Casimir inequalities for a spin-½ Heisenberg strip with three sites, one hexagon and one octagon per cell

Each cell n ∈ ℤ has spins aₙ, bₙ and cₙ of length ½ (ħ = 1), and

H = Σₙ [2 (aₙ·bₙ + cₙ·aₙ₊₂ + bₙ·cₙ₊₁) + 3 aₙ·aₙ₊₁].

Bound the ground-state energy per cell, e, in exact rationals by adding angular momenta.

Bounds and percentage ranges are rounded outwards (lower ends down, upper ends up), but a fraction's decimal after ≈ is rounded to the nearest. The gap and percentages come from the printed bounds.

Averaged over n, let x = ⟨aₙ·bₙ + cₙ·aₙ₊₂⟩/2, y = ⟨aₙ·aₙ₊₁⟩ and z = ⟨bₙ·cₙ₊₁⟩, so that e = 4x + 3y + 2z. A block here is two groups of spins, with one coupling inside each and one between them. The pairs in a group of total length A add up to [A(A + 1) − Σs(s + 1)]/2, and groups of lengths A ≥ B have a scalar product in [−B(A + 1), AB]. A block's lowest level, averaged over its images under the lattice's symmetries, is a linear inequality on the means, and a linear program combines these.

Single bonds give x ≥ −3/4, y ≥ −3/4 and z ≥ −3/4, so e ≥ −3 − 9/4 − 3/2 = −27/4 = −6.75.

Blocks of three spins:
- a₃·(c₁ + b₃) ≥ −½×(1 + 1), so x ≥ −1/2 (the last optimum had −3/4).
- b₁·(a₁ + c₂) ≥ −½×(1 + 1), so x + z ≥ −1 (was −3/2).
- a₂·(a₁ + a₃) ≥ −½×(1 + 1), so y ≥ −1/2 (was −3/4).
Then e = 2x + 2(x + z) + 3y ≥ −1 − 2 − 3/2 = −9/2 = −4.5. An optimal point is x = −1/2, y = −1/2, z = −1/2.

Blocks of four spins:
- a₃·(c₁ + a₂ + b₃) ≥ −½×(3/2 + 1), so 2x + y ≥ −5/4 (was −3/2).
- a₂·(a₁ + b₂ + a₃) ≥ −½×(3/2 + 1), so x + 2y ≥ −5/4 (was −3/2).
Then e = (1/3)(2x + y) + (4/3)(x + 2y) + 2(x + z) ≥ −5/12 − 5/3 − 2 = −49/12 ≈ −4.0833. An optimal point is x = −5/12, y = −5/12, z = −7/12.

Blocks of five spins:
- a₃·(c₁ + a₂ + b₃ + a₄) ≥ −½×(2 + 1), so x + y ≥ −3/4 (was −5/6).
Then e = (x + y) + (x + 2y) + 2(x + z) ≥ −3/4 − 5/4 − 2 = −4. An optimal point is x = −1/4, y = −1/2, z = −3/4. Such blocks of six gain nothing in x, y and z alone.

All two-group blocks of up to six among nine consecutive spins (ordered a₁, b₁, c₁, a₂, …), with 17 unknowns, stay at −4.

From above, take products of blocks in which two groups at full length are coupled to their least total spin. The projection theorem gives the moments, and a bond between blocks has their product. Periods of 1, 2 and 3 cells were searched.
- Single spins, repeated every two cells: point a₁, b₂, c₂ up and b₁, c₁, a₂ down. Then x = −1/4, y = −1/4 and z = −1/4, so e ≤ −9/4 = −2.25.
- Pairs, repeated every two cells: couple a₁ with a₂ to a singlet, so that ⟨a₁·a₂⟩ = −3/4; likewise b₁ with c₂; likewise b₂ with c₃. Then x = 0, y = (−3/4 + 0)/2 = −3/8 and z = −3/4, so e ≤ −21/8 = −2.625.
- Up to five spins: nothing lower was found.

Numerically, locally translation-invariant density matrices on 11 spins certify e ≥ −3.575 (1 s for the best cluster tried), and a matrix-product state of bond dimension 32 certifies e ≤ −3.362 (2 s). The gap between the rational bounds −4 and −21/8 is 1.38, about 41% of |e| ≈ 3.362. By the numerical bounds, the rational lower bound's own error is 30 to 47% of that gap.

The matrix-product state has x = −0.278, y = −0.357 and z = −0.589 (uncertified). Its excess over −4, which includes its own error, is the sum of each inequality's slack times its multiplier:

inequality | slack | multiplier | product
x + y ≥ −3/4 | 0.115 | 1 | 0.115
x + 2y ≥ −5/4 | 0.258 | 1 | 0.258
x + z ≥ −1 | 0.133 | 2 | 0.266

These products, from the rounded means, add up to 0.639.

With coupling J on the x and z bonds, e = 2Jx + 3y + Jz. The inequalities above give:

J | optimal x, y, z | e ≥
0 to 3 | −1/4, −1/2, −3/4 | −3/2 − (5/4)J
3 to 12 | −1/2, −1/4, −1/2 | −3/4 − (3/2)J